Casimir bounds for spins 1/2 on a ring of 14

All 14 sites have spin s = 1/2. H = Σ J Sᵢ·Sⱼ over 14 bonds:
J = 1 on 1–2, 1–14, 2–3, 3–4, 4–5, 5–6, 6–7, 7–8, 8–9, 9–10, 10–11, 11–12, 12–13, 13–14
Bound E₀, the lowest of its 16,384 energies, by splitting H into solvable pieces.

Bounds are rounded outwards (lower ones down, upper ones up). Gaps, the slack and its shares come from the printed numbers.

If H is a sum of pieces, E₀ is at least the sum of their lowest eigenvalues. S(A) sums the spins on the sites A, so S(A)² = Σ s(s+1) + 2Σ Sᵢ·Sⱼ. Two such spins of sizes a and b, coupled to c (written a ⊗ b → c), have S(A)·S(B) = [c(c+1) − a(a+1) − b(b+1)]/2. Images are under the 28 symmetries generated by (2 14)(3 13)(4 12)(5 11)(6 10)(7 9) and (1 2 3 4 5 6 7 8 9 10 11 12 13 14).

Minimizing each bond, E₀ ≥ −14×(1/2)×(1/2 + 1) = −10.5. That would need S₁·S(2,14) = −2×0.75 = −1.5, below its minimum −1.

A star is a site with some of its neighbours. A linear program shares the couplings among stars:
  0.5 S₁·S(2,14) ≥ −0.5×(1/2)×(1 + 1) = −0.5 [14 images]
Pairs in several pieces get their full J: 2×0.5 = 1 on 1–2 (and pairs equivalent by symmetry). So E₀ ≥ −14×0.5 = −7.

Any state's mean energy bounds E₀ from above. A collinear state with 2, 4, 6, 8, 10, 12, 14 down satisfies every bond and gives −14×0.25 = −3.5. In a coupled state Sᵢ acts as gᵢS(A) (projection theorem), with g = 1 at first. Joining A to B adds the energy K times the product S(A)·S(B), where K = Σ J gᵢgⱼ over the bonds between them:
  Align S(4,6) to 1: g = 1/2.
  Align S(7,9) to 1: g = 1/2.
  S(7,9) with S₈, 1 ⊗ 1/2 → 1/2: product (0.75 − 2 − 0.75)/2 = −1, K = 2×1×(1/2) = 1, energy −1; g scales by (2 − 1)/0.75 = 4/3 and −1/3.
  S(7,8,9) with S₁₁, 1/2 ⊗ 1/2 → 1: product (2 − 0.75 − 0.75)/2 = 0.25, K = 0, energy 0; g scales by 1/2 and 1/2.
  S(4,6) with S₅, 1 ⊗ 1/2 → 1/2: product (0.75 − 2 − 0.75)/2 = −1, K = 2×1×(1/2) = 1, energy −1; g scales by (2 − 1)/0.75 = 4/3 and −1/3.
  S₂ with S(4,5,6), 1/2 ⊗ 1/2 → 1: product (2 − 0.75 − 0.75)/2 = 0.25, K = 0, energy 0; g scales by 1/2 and 1/2.
  S(7,8,9,11) with S₁₀, 1 ⊗ 1/2 → 1/2: product (0.75 − 2 − 0.75)/2 = −1, K = 1×(1/3) + 1×(1/2) = 5/6, energy −5/6; g scales by (2 − 1)/0.75 = 4/3 and −1/3.
  S(7…11) with S₁₃, 1/2 ⊗ 1/2 → 1: product (2 − 0.75 − 0.75)/2 = 0.25, K = 0, energy 0; g scales by 1/2 and 1/2.
  S(7…11,13) with S₁₂, 1 ⊗ 1/2 → 1/2: product (0.75 − 2 − 0.75)/2 = −1, K = 1×(1/3) + 1×(1/2) = 5/6, energy −5/6; g scales by (2 − 1)/0.75 = 4/3 and −1/3.
  S₁ with S(7…13), 1/2 ⊗ 1/2 → 1: product (2 − 0.75 − 0.75)/2 = 0.25, K = 0, energy 0; g scales by 1/2 and 1/2.
  S(2,4,5,6) with S₃, 1 ⊗ 1/2 → 1/2: product (0.75 − 2 − 0.75)/2 = −1, K = 1×(1/2) + 1×(1/3) = 5/6, energy −5/6; g scales by (2 − 1)/0.75 = 4/3 and −1/3.
  S(1,7…13) with S(2…6), 1 ⊗ 1/2 → 1/2: product (0.75 − 2 − 0.75)/2 = −1, K = 1×(1/2)×(2/3) + 1×(4/27)×(4/9) = 97/243, energy −97/243; g scales by (2 − 1)/0.75 = 4/3 and −1/3.
  S(1…13) with S₁₄, 1/2 ⊗ 1/2 → 0: product (0 − 0.75 − 0.75)/2 = −0.75, K = 1×(2/3) + 1×(4/9) = 10/9, energy −5/6.
So E₀ ≤ −2×1 − 4×5/6 − 97/243 = −1393/243, with S = 0.

method | certified E₀ | relative gap to −6.2635
14 bonds | ≥ −10.5000 | 68%
+ 14 stars | ≥ −7.0000 | 12%
+ mixtures of S(A)², S(B)², S(A)·S(B) on pairs, ≤ 6 connected sites, stars or bicliques (<0.1 s) | ≥ −7.0000 | 12%
SDP, ⟨O†O⟩ ≥ 0 for O linear in the spins (7 moments, <0.1 s) | ≥ −10.5001 | 68%
SDP, O quadratic (145 moments, 0.3 s) | ≥ −6.2720 | 0.14%
collinear | ≤ −3.5000 | 44%
coupled | ≤ −5.7325 | 8.5%
diagonalization (blocks ≤ 1001, 0.7 s) | −6.2636 to −6.2635 | 0

Uncertified ⟨Sᵢ·Sⱼ⟩, averaged over images, in the ground state (coupled state in brackets): −0.447 (−0.409) on 1–2. The last split's slack, −6.2635 + 7 = 0.7365, divides among its pieces by how far their means in that state (from unrounded correlations) exceed their minima:
piece | mean | minimum | share with images
0.5 S₁·S(2,14) | −0.4474 | −0.5 | 100%

Diagonalization finds S = 0 for the ground state. It puts other total spins, led by 1, above −5.9565, so at least 0.307 higher.